Bottom of the lowest band, from local energies, in a monoclinic lattice with space group P2/m

A particle in the infinite continuum has H = −∇² + V, where

V = 0.3 C₁ − 0.3 C₂ + 0.3 C₃
C₁ = cos y
C₂ = cos z
C₃ = cos x cos y

The coordinates are the phases bᵢ·r of the cell's reciprocal basis, so ∇² = ∂x² + 0.5∂x∂z + 1.25∂y² + 1.5∂z², with energies in units of ħ²b₁²/2m. Reciprocal vectors G = (h, j, l) have integer entries, and |G|² = h² + 0.5hl + 1.25j² + 1.5l². Bound the least energy E₀, which is measured from V's mean.

Bounds are rounded outwards (lower ones down, upper ones up). Percentages come from the printed numbers.

Term by term, V ≥ v = −(0.3×1 + 0.3×1 + 0.3×1) = −0.9. To improve on E₀ ≥ −0.9, write H = (∇ + ∇S)†·(∇ + ∇S) + ε, with S real and periodic. Here ε = V + ∇²S − |∇S|² is the local energy of exp(−S). The first term is nonnegative and annihilates exp(−S), so min ε ≤ E₀ ≤ max ε (Barta).

Build S from C₁, C₂ and C₃. Each symmetrized wave C below has −∇²C = tC, so its coefficient in ∇Cᵢ·∇Cⱼ is that in CᵢCⱼ times (tᵢ + tⱼ − t)/2.

wave | t | size at most
C₁ | 1.25 | 1
C₂ | 1.5 | 1
C₃ | 2.25 | 1
C₄ = cos x | 1 | 1
C₅ = cos y cos z | 2.75 | 1
C₆ = cos(x − z) cos y | 3.25 | 1
C₇ = cos 2x | 4 | 1
C₈ = cos(x + z) cos y | 4.25 | 1
C₉ = cos 2y | 5 | 1
C₁₀ = cos x cos 2y | 6 | 1
C₁₁ = cos 2z | 6 | 1
C₁₂ = cos 2x cos 2y | 9 | 1

C₁² = 1/2 + (1/2) C₉, so |∇C₁|² = 5/8 − (5/8) C₉
C₁C₂ = C₅, so ∇C₁·∇C₂ = 0
C₁C₃ = (1/2) C₄ + (1/2) C₁₀, so ∇C₁·∇C₃ = (5/8) C₄ − (5/8) C₁₀
C₂² = 1/2 + (1/2) C₁₁, so |∇C₂|² = 3/4 − (3/4) C₁₁
C₂C₃ = (1/2) C₆ + (1/2) C₈, so ∇C₂·∇C₃ = (1/8) C₆ − (1/8) C₈
C₃² = 1/4 + (1/4) C₇ + (1/4) C₉ + (1/4) C₁₂, so |∇C₃|² = 9/16 + (1/16) C₇ − (1/16) C₉ − (9/16) C₁₂

For S = s₁C₁ + s₂C₂ + s₃C₃, ε has mean −0.625 s₁² − 0.75 s₂² − 0.5625 s₃², and its terms include C₁ times 0.3 − 1.25 s₁, C₂ times −0.3 − 1.5 s₂ and C₃ times 0.3 − 2.25 s₃.

The coefficients 0.24, −0.2 and 2/15 would make ∇²S cancel V. Tuned for a term-by-term estimate, S = 0.24 C₁ − 0.2 C₂ + 0.13 C₃ gives
ε = −0.07550625 + 0.0075 C₃ − 0.039 C₄ + 0.0065 C₆ − 0.00105625 C₇ − 0.0065 C₈ + 0.03705625 C₉ + 0.039 C₁₀ + 0.03 C₁₁ + 0.00950625 C₁₂.
The waves add up to at most 0.17612 in size, so E₀ ≥ −0.2517.

Tuned for the true minimum, S = 0.17 C₁ − 0.18 C₂ + 0.14 C₃ gives
ε = −0.0533875 + 0.0875 C₁ − 0.03 C₂ − 0.015 C₃ − 0.02975 C₄ + 0.0063 C₆ − 0.001225 C₇ − 0.0063 C₈ + 0.0192875 C₉ + 0.02975 C₁₀ + 0.0243 C₁₁ + 0.011025 C₁₂.
At (0, π/2, π/2), ε ≈ −0.1687, and subdivision proves −0.1844 ≤ ε ≤ 0.133 everywhere.

Since min ε is concave in S, it can be maximized numerically, and then proved by subdivision. The listed waves join S in order of their terms' sizes in the last ε above. The shortfall is measured from the upper end of −0.075840 ≤ E₀ ≤ −0.075839, which Ritz's method and a Schur complement give in 620 fully symmetric functions (the ground state is positive, so it has that symmetry).

waves in S | rounded coefficients of C₁, C₂, C₃ | E₀ ≥ | relative shortfall | time
C₁, C₂ and C₃ | 0.16, −0.18, 0.14 | −0.1829 | 141% | 51 ms
+ C₄, C₁₀ | 0.21, −0.18, 0.13 | −0.1329 | 75% | 0.1 s
+ C₉, C₁₁, C₁₂ | 0.24, −0.20, 0.13 | −0.0927 | 22% | 0.1 s
+ C₅, C₆, C₇, C₈ | 0.23, −0.20, 0.13 | −0.0873 | 15% | 0.2 s
+ 12 more from the previous row's ε | 0.24, −0.20, 0.13 | −0.0775 | 2.2% | 1.3 s
+ 24 more from the previous row's ε | 0.24, −0.20, 0.13 | −0.07605 | 0.28% | 1.9 s

Second-order perturbation theory gives −0.3²×(1/2)/1.25 − 0.3²×(1/2)/1.5 − 0.3²×(1/4)/2.25 ≈ −0.07600, which is provably too low, by about 0.21% of |E₀|.

Scale V by λ, and compare the first row's bound and relative shortfall with those of the Schur complement on the 6 functions of least t, which lowers λV among the rest to a floor proved afresh for each λ. Barta's bounds use the unrounded coefficients.

λ | E₀ at most | floor of λV | rounded coefficients in S | Barta | Schur
0.25 | −0.00474951 | −0.225 | 0.055, −0.049, 0.035 | −0.01402 (195%) | −0.00475022 (0.015%)
1 | −0.075839 | −0.9 | 0.16, −0.18, 0.14 | −0.1829 (141%) | −0.07670 (1.1%)
4 | −1.10 | −3.6 | 0.35, −0.48, 0.45 | −1.60 (45%) | −1.81 (65%)
16 | −8.87 | −14.4 | 0.67, −1.1, 1.1 | −9.64 (8.7%) | −14.60 (65%)

Barta's bound is the higher only at λ = 4 and 16.